A particle in a wavy disc with the harmonics 3 and 6

A hard wall follows (0.6ρ cos t, ρ sin t), with ρ = 1 + 0.15 cos 3t + 0.05 cos 6t. Bound the lowest eigenvalue λ of the continuum −∇² inside.

Bounds, including those on the sums u and v, are rounded outwards (lower ones down, upper ones up). Percentages come from the printed bounds.

The area is 0.6075π, so Faber–Krahn gives λ ≥ 9.519. In polar coordinates, these two sums solve −∇²ψ = k²ψ exactly, for k = 3.3 and 3.44:

u = J₀(3.3r) + 0.21 J₁(3.3r) cos θ − 0.6 J₂(3.3r) cos 2θ + 0.61 J₃(3.3r) cos 3θ + 0.64 J₄(3.3r) cos 4θ + 0.31 J₅(3.3r) cos 5θ + 3.8 J₆(3.3r) cos 6θ
v = J₀(3.44r) + 0.22 J₁(3.44r) cos θ − 0.57 J₂(3.44r) cos 2θ + 0.58 J₃(3.44r) cos 3θ + 0.49 J₄(3.44r) cos 4θ + 0.49 J₅(3.44r) cos 5θ + 2 J₆(3.44r) cos 6θ

Along the part of the wall that symmetry doesn't repeat, with each term rounded to three decimals and left out if that gives zero:

t | r, θ | u on the wall | v on the wall
0° | 0.720, 0.0° | 0.015 + 0.110 − 0.256 + 0.118 + 0.040 + 0.005 + 0.012 = 0.044 | −0.037 + 0.111 − 0.252 + 0.123 + 0.035 + 0.009 + 0.008 = −0.003
15° | 0.702, 24.1° | 0.047 + 0.103 − 0.167 + 0.034 − 0.004 − 0.002 − 0.009 = 0.002 | −0.005 + 0.104 − 0.165 + 0.036 − 0.004 − 0.004 − 0.006 = −0.044
30° | 0.685, 43.9° | 0.077 + 0.083 − 0.009 − 0.070 − 0.033 − 0.003 − 0.001 = 0.044 | 0.025 + 0.084 − 0.009 − 0.073 − 0.030 − 0.006 − 0.001 = −0.010
45° | 0.737, 59.0° | −0.014 + 0.055 + 0.123 − 0.124 − 0.024 + 0.002 + 0.014 = 0.032 | −0.066 + 0.055 + 0.121 − 0.129 − 0.021 + 0.004 + 0.009 = −0.027
60° | 0.825, 70.9° | −0.152 + 0.030 + 0.222 − 0.133 + 0.015 + 0.009 + 0.011 = 0.002 | −0.200 + 0.029 + 0.215 − 0.137 + 0.013 + 0.017 + 0.007 = −0.056
75° | 0.875, 80.9° | −0.219 + 0.013 + 0.275 − 0.081 + 0.060 + 0.008 − 0.020 = 0.036 | −0.263 + 0.012 + 0.263 − 0.083 + 0.052 + 0.015 − 0.013 = −0.017
90° | 0.950, 90.0° | −0.302 + 0.291 + 0.096 − 0.055 = 0.030 | −0.337 + 0.274 + 0.083 − 0.036 = −0.016
105° | 1.082, 99.1° | −0.389 − 0.004 + 0.256 + 0.111 + 0.111 − 0.019 − 0.062 = 0.004 | −0.400 − 0.002 + 0.230 + 0.110 + 0.094 − 0.036 − 0.040 = −0.044
120° | 1.100, 109.1° | −0.394 − 0.006 + 0.208 + 0.206 + 0.034 − 0.029 + 0.048 = 0.067 | −0.402 − 0.001 + 0.185 + 0.203 + 0.029 − 0.053 + 0.031 = −0.008
135° | 0.912, 121.0° | −0.263 − 0.036 + 0.137 + 0.189 − 0.048 − 0.006 + 0.044 = 0.017 | −0.303 − 0.032 + 0.130 + 0.193 − 0.041 − 0.011 + 0.029 = −0.035
150° | 0.685, 136.1° | 0.077 − 0.083 − 0.009 + 0.070 − 0.033 + 0.003 − 0.001 = 0.024 | 0.025 − 0.084 − 0.009 + 0.073 − 0.030 + 0.006 − 0.001 = −0.020
165° | 0.567, 155.9° | 0.298 − 0.112 − 0.130 − 0.020 − 0.002 + 0.001 − 0.003 = 0.032 | 0.252 − 0.116 − 0.130 − 0.022 − 0.002 + 0.002 − 0.002 = −0.018
180° | 0.540, 180.0° | 0.350 − 0.122 − 0.181 − 0.059 + 0.014 − 0.001 + 0.002 = 0.003 | 0.306 − 0.128 − 0.182 − 0.062 + 0.013 − 0.002 + 0.002 = −0.053

A fine grid with a bound on the second derivative proves u ≥ 0.0010 and v ≤ −0.0030 on the whole wall. As v(0) = 1, a nodal domain of v lies inside, so λ ≤ 3.44² = 11.8336. If u were negative somewhere inside, that nodal domain would have the level 3.3², and so by Faber–Krahn an area of at least 0.5310π. For r ≤ 0.3, |Jₘ(x)| ≤ (x/2)ᵐ/m! gives u ≥ J₀(0.99) − 0.192 > 0. The remaining area 0.5175π is too small. So u is positive, and by Barta λ ≥ 3.3² = 10.89. Linear programs for the coefficients, which must leave a margin for the gaps in the grid, give:

highest order | lower | upper | gap/upper | time
0 | 4.62 | none found | – | 0.2 s
1 | 5.2 | 14.9 | 65% | 0.5 s
2 | 8.5 | 13.6 | 38% | 0.4 s
4 | 10.7 | 11.9 | 10% | 0.6 s
7 | 10.94 | 11.71 | 6.6% | 1.0 s
11 | 11.18 | 11.50 | 2.8% | 1.5 s
17 | 11.294 | 11.385 | 0.80% | 1.8 s

The best lower bound, 11.294, beats Faber–Krahn by 19%.